A one-dimensional complex A₃B₂ with contact forces

The real line holds three bosons A of mass 1 and charge −1 and two bosons B of mass 3 and charge 2. H = Σpᵢ²/2mᵢ + Σgᵢⱼδ(xᵢ − xⱼ) over ten pairs (ħ = 1), with the charges' products g(AA) = 1, g(AB) = −2 and g(BB) = 4. Is A₃B₂ stable, and where is the bottom E of its spectrum?

Decimal bounds are rounded outwards (lower ones down, upper ones up). Percentages come from the printed bounds.

A pair of reduced mass μ has the cusp exp(−κ|x|), with κ = −μg: κ(AA) = −1 × 1/2 = −1/2, κ(AB) = 2 × 3/4 = 3/2 and κ(BB) = −4 × 3/2 = −6. So AB is bound at −½ × 3/2 × 2 = −3/2.

Hall–Post: the internal kinetic energy is the sum of the pairs' relative ones with weights (mᵢ + mⱼ)/9, and each weight divides that pair's energy. Dropping the AA and BB repulsion leaves E ≥ −6 × (3/2)/(4/9) = −81/4 = −20.2500.

Barta: E is at least the least Hψ/ψ of any positive ψ. The product ψ of the ten cusps cancels every δ, and decays in each gap at the rate a = Σκ of the pairs spanning it. With vᵢ = −∂ᵢ ln ψ/mᵢ, the six orderings up to reflection have
ordering | a | v | Hψ/ψ = −Σ½mv²
AAABB | 2, 5, 9, −3/2 | −2, −3, −4, 7/2, −1/2 | −2 − 9/2 − 8 − 147/8 − 3/8 = −133/4
AABAB | 2, 5, −5/2, −3/2 | −2, −3, 5/2, −1, −1/2 | −2 − 9/2 − 75/8 − 1/2 − 3/8 = −67/4
AABBA | 2, 5, −5/2, 2 | −2, −3, 5/2, −3/2, 2 | −2 − 9/2 − 75/8 − 27/8 − 2 = −85/4
ABAAB | 2, −5/2, −5/2, −3/2 | −2, 3/2, 0, −1, −1/2 | −2 − 27/8 − 1/2 − 3/8 = −25/4
ABABA | 2, −5/2, −5/2, 2 | −2, 3/2, 0, −3/2, 2 | −2 − 27/8 − 27/8 − 2 = −43/4
BAAAB | −3/2, −5/2, −5/2, −3/2 | 1/2, 1, 0, −1, −1/2 | −3/8 − 1/2 − 1/2 − 3/8 = −7/4
The least value, in AAABB, proves E ≥ −133/4 = −33.2500. The rate between AB and A₂B is −5/2, so ψ is not normalizable and is no trial state.

The v need not be a gradient. Squaring ∂ᵢ + mᵢvᵢ proves E ≥ −max Σ½mv² whenever the separation speeds of two neighbours, before and after their exchange, add up to at least −2g: −2 for AA, 4 for AB and −8 for BB. The optimum rounds to this, with v reversed and negated in mirror images.
ordering | v | Σ½mv²
AAABB | −0.5, −1.5, −2.5, 1.5, 0 | 7.75
AABAB | −1.64, −2.64, 0.02, 0.02, 1.4 | 7.7704
AABBA | −1.22, −2.22, 1.15, −0.65, 1.97 | 7.76635
ABAAB | −2.32, −0.82, 0.52, −0.48, 1.59 | 7.74235
ABABA | −2.56, −0.63, 0, 0.63, 2.56 | 7.7443
BAAAB | −1.5, 1, 0, −1, 1.5 | 7.75
In AABBA, for instance, AA has 2 × (−1) = −2, AB has 3.37 + 0.63 = 4 with ABABA, BB has 2 × (−1.8) = −3.6 and BA has 2.62 + 1.38 = 4 with AABAB. Hence E ≥ −7.7704.

For an upper bound, let the rate in a gap depend freely on the two groups that it separates: a = 1.9 for A–A₂B₂, 2.6 for B–A₃B, 4.4 for A₂–AB₂, 1.7 for AB–A₂B and 7.6 for B₂–A₃.
ordering | probability, rounded to sum to 1 | v | Σ½mv² | contacts Σga
AAABB | 0.0283 | −1.9, −2.5, −3.2, 5/3, 13/15 | 15.34 | 1.9 + 4.4 − 15.2 + 10.4 = 1.5
AABAB | 0.1266 | −1.9, −2.5, 0.9, −0.9, 13/15 | 7.677 | 1.9 − 8.8 − 3.4 − 5.2 = −15.5
AABBA | 0.1733 | −1.9, −2.5, 0.9, −1/15, 1.9 | 7.957 | 1.9 − 8.8 + 6.8 − 3.8 = −3.9
ABAAB | 0.3278 | −1.9, 1/15, 0, −0.9, 13/15 | 3.343 | −3.8 − 3.4 + 1.7 − 5.2 = −10.7
ABABA | 0.2242 | −1.9, 1/15, 0, −1/15, 1.9 | 3.623 | −3.8 − 3.4 − 3.4 − 3.8 = −14.4
BAAAB | 0.1198 | −13/15, 0.9, 0, −0.9, 13/15 | 3.063 | −5.2 + 1.7 + 1.7 − 5.2 = −7
The unrounded entries give E ≤ −5.1099, and sums of 3, 8 and 24 such functions, with identical particles told apart and then symmetrized, give −5.1935, −5.6420 and −5.7439 (5.1 s).

Against E ≤ −5.7439, relative gaps are 253% for Hall–Post, 479% for Barta and 35% for the unrounded v, whose bound is −7.7573 (10 ms). Dropping the AA repulsion lowers that to −10.436. Dropping the BB repulsion lowers that to −9.212.

The same bound on the fragments gives thresholds of at least −5.8353 for A + A₂B₂, at least −3.9765 for AB + A₂B, at least −3.2750 for A₂ + AB₂, at least −3.1230 for B + A₃B and 0 for B₂ + A₃. The upper bound is not below the value for A + A₂B₂, so stability is left open.